Exactly solvable pieces for the spin-2 Heisenberg model on the bond-decorated hyperhoneycomb lattice, J = (−1, 1/2)

Spins 2 sit on the infinite hyperhoneycomb lattice with an extra site on every bond. Its 3D cell has ten sites (A1 to A4, B1, B2, C1 to C4), and C1(0,−1,0) is C1 shifted by (0,−1,0) cells. Each cell's twelve bonds form two symmetry classes:
class 1, J₁ = −1: A1–B1, A2–B2, A3–B1, A4–B2 (making three-site paths)
class 2, J₂ = 1/2: A1–C1, A1–C2, A2–C1(0,−1,0), A2–C2, A3–C3(0,0,1), A3–C4(−1,0,1), A4–C3, A4–C4 (making chains)
H = Σ J Sᵢ·Sⱼ counts each bond once, with ħ = 1. Bound the ground-state energy per site, e.

Decimal bounds are rounded outwards (lower ones down, upper ones up). Gaps and percentages come from the printed numbers.

Let cₖ be the mean of ⟨S·S⟩ over class k. The classes have 2/5 and 4/5 bonds per site, so e = −(2/5)c₁ + (2/5)c₂. An operator inequality on a small piece, averaged over its symmetry copies, constrains c₁ and c₂ in any state. Minimizing e under such constraints gives a lower bound. A piece's sites are numbered as listed, and a sum of spins shares its letter with its quantum number.

Single bonds allow −6 ≤ c₁, c₂ ≤ 4, so e ≥ −4, with the optimum c = (4, −6).

Stars.
(a) On the two-arm star {A1, C1, C2}, K = S₂+S₃ and T = S₁+K give S₁·K = (1/2)T(T+1) − (1/2)K(K+1) − 3, with minimum −10 at (K, T) = (4, 2) (next −8 at (3, 1), then −7 at (4, 3)). Its two bonds of class 2 give 2c₂ ≥ −10, which the last optimum's −12 violates.
By c₁ ≤ 4 and (a), e = (2/5)(−c₁) + (1/5)(2c₂) ≥ −8/5 − 2 = −18/5, now at c = (4, −5).

Trial states give upper bounds.
Put C1, C2, C3 and C4 down and A1, A2, A3, A4, B1 and B2 up in every cell. Then 0 of 4 and 8 of 8 bonds are antiparallel, so c = (4, −4) and e ≤ −16/5 = −3.2.
On each antiparallel bond, with i up and j down, now apply exp(−2iθ SˣᵢSʸⱼ), and write s = sin θ, u = cos θ. These gates commute, and a partner of spin S shortens a site's mean spin by u^(2S). Summing 2S over a site's partners gives m = 8 (A1, A2, A3, A4, C1, C2, C3, C4) and 0 (B1, B2). With g = uᵐ⁻¹, a gated bond's ⟨S·S⟩ is multiplied by gᵢgⱼ + s(gᵢ + gⱼ), and any other's by u^(2S) for each partner that its ends don't share:
  c₁ = 4u⁸
  c₂ = −4u¹⁴ − 8su⁷
At s = 0.09, c ≈ (3.8720, −4.4784) and e ≤ −3.3401.

Each row keeps the pieces above it, except in the last column. Gaps run from the exact fractions above to the −3.3401 of the gated state, relative to its magnitude.
pieces added | inequalities kept for these pieces (the strongest for each left side) | e ≥ | gap | e ≥ from these and single bonds
single bonds | 4 | −4.0000 | 20% | −4.0000
stars | 4 | −3.6000 | 7.8% | −3.6000
Of the inequalities kept in all rows together, three aren't printed above, as no bound in the table needs them.

So −3.6000 ≤ e ≤ −3.3401. The gated state leaves slack 0.1280 in c₁ ≤ 4 and 1.0432 in (a). Multiplied by 2/5 and 1/5, that is 20% and 80% of the gap of 0.2599. With e ≤ −3.3401, the inequalities above force c₁ ≥ 3.350; −5.000 ≤ c₂ ≤ −4.350. Separable pairs have c₂ ≥ −4, so there are entangled bonds in class 2.